Delsarte–Yudin bounds for 58 quaternionic lines on ℍP² with the Yukawa repulsion exp(−3r)/r

N = 58 lines in quaternionic 3-space act as classical particles. Unit vectors x and y have the distance r = √(1 − |⟨x,y⟩|²). The energy E sums exp(−3r)/r over all 1653 pairs, and E₀ is its minimum.

Bounds are rounded outwards (lower ones down, upper ones up). Gaps come from the printed bounds, and shares of the gap are rounded so that they add up.

Write exp(−3r)/r as f(t), with t = |⟨x,y⟩|². The zonal polynomials of ℍP² are P₁ = (3t − 1)/2, P₂ = (28t² − 21t + 3)/10, P₃ = (30t³ − 36t² + 12t − 1)/5, P₄ = (99t⁴ − 165t³ + 90t² − 18t + 1)/7, … By the addition theorem, each structure factor S_k = 1 + (1/29) Σ_pairs P_k(t) is a sum of squares. For h = Σ c_k P_k,
E = 1682 c₀ − 29 h(1) + Σ_pairs (f − h) + 29 Σ_(k≥1) c_k S_k,
so E₀ ≥ 1682 c₀ − 29 h(1) if h ≤ f and c₁, c₂, … ≥ 0.

Where should h touch f? The uniform moments are ⟨t^j⟩ = 1/3, 1/7, 1/14, 5/126, … If S₁ to S_m vanished, a particle's 57 partners would have Σ t^j = 58⟨t^j⟩ − 1 = 55/3, 51/7, 22/7, 82/63, … up to j = m. Rule m, the Gauss or Radau quadrature for these sums, puts w partners at each root t of a polynomial. As f's derivatives are nonnegative, its Hermite interpolant there is an h ≤ f. Each has c_k ≥ 0, and proves E₀ ≥ 29 Σ w f. The last column is the rule's own 1 + Σ w P_(m+1)(t), which no real configuration can make negative. All entries are calculated from the unrounded t and w.
m | polynomial | t (w) | f(t) | lower bound | S_(m+1)
1 | 171t − 55 | 0.322 (57) | 0.1026 | 169.6 | −3.9
2 | t(385t − 153) | 0 (10.87), 0.397 (46.13) | 0.04979, 0.1255 | 183.57 | −1.5
3 | 1204t² − 693t + 69 | 0.128 (22.46), 0.448 (34.54) | 0.06504, 0.1447 | 187.284 | 1.3
At m = 4, the rule has a root outside (0, 1). Rule 3 has S₅ = 1.7, S₆ = 0.49, S₇ = 0.94, S₈ = 1.2, S₉ = 0.94, and nothing negative up to k = 16, so by duality those degrees add nothing.

For an explicit h of degree 3, round the nodes to 0.15, 0.15, 0.45, 0.45 (doubled where h is tangent). Calculated unrounded and shown to 6 decimals, f's divided differences are
order 0: 0.068248, 0.068248, 0.145739, 0.145739
order 1: 0.151184, 0.258301, 0.42726
order 2: 0.357056, 0.563197
order 3: 0.68714
h = 0.068248 + 0.151184(t − 0.15) + 0.357056(t − 0.15)² + 0.68714(t − 0.15)²(t − 0.45)
= 0.046647 + 0.152292t − 0.158299t² + 0.68714t³
= 0.123878 + 0.251425 P₁ + 0.237953 P₂ + 0.114523 P₃.
Here f − h = (t − 0.15)²(t − 0.45)² f⁽⁴⁾(ξ)/24 ≥ 0, h(1) = 0.72778 and E₀ ≥ 187.25.

The best of 1000 numerical descents has, numerically, 58 inequivalent sites, with t from 0.002 to 0.543. Its verified energy gives 187.284 ≤ E₀ ≤ 187.841. Random positions average 214.32, so the correlation energy (the amount that the upper bound saves) is 26.48. Relative to the correlation energy, the gap is 69% at degree 1, 16% at 2 and 2.1% at 3.

Of the remaining gap of 0.557, Σ (f − h) supplies 85.2% (all shares are uncertified, and from unrounded values). Here the trial's pairs are assigned to the relaxed optimum's nearest shell in t:
r | partners, relaxed | partners, trial | share of gap
0.743 | 34.5 | 34.41 | 51.6%
0.934 | 22.5 | 22.59 | 33.6%
The S_k supply 14.8%. Forbidding P_k at degree 3 adds the last column to the relative gap. A 0 means zero within the solvers' tolerance.
k | c_k | relaxed S_k | trial S_k | share of gap | loss
1 | 0.250 | 0 | 3.4×10⁻⁵ | under 0.1% | 319%
2 | 0.235 | 0 | 0.0011 | 1.3% | 67%
3 | 0.108 | 0 | 0.024 | 13.5% | 14%

No slack term can exceed the gap, so a ground state has every r ≥ 0.33 (by interval bounds on the last f − h; the trial's least is 0.676) and S₁ ≤ 0.557/(29c₁) ≤ 0.077.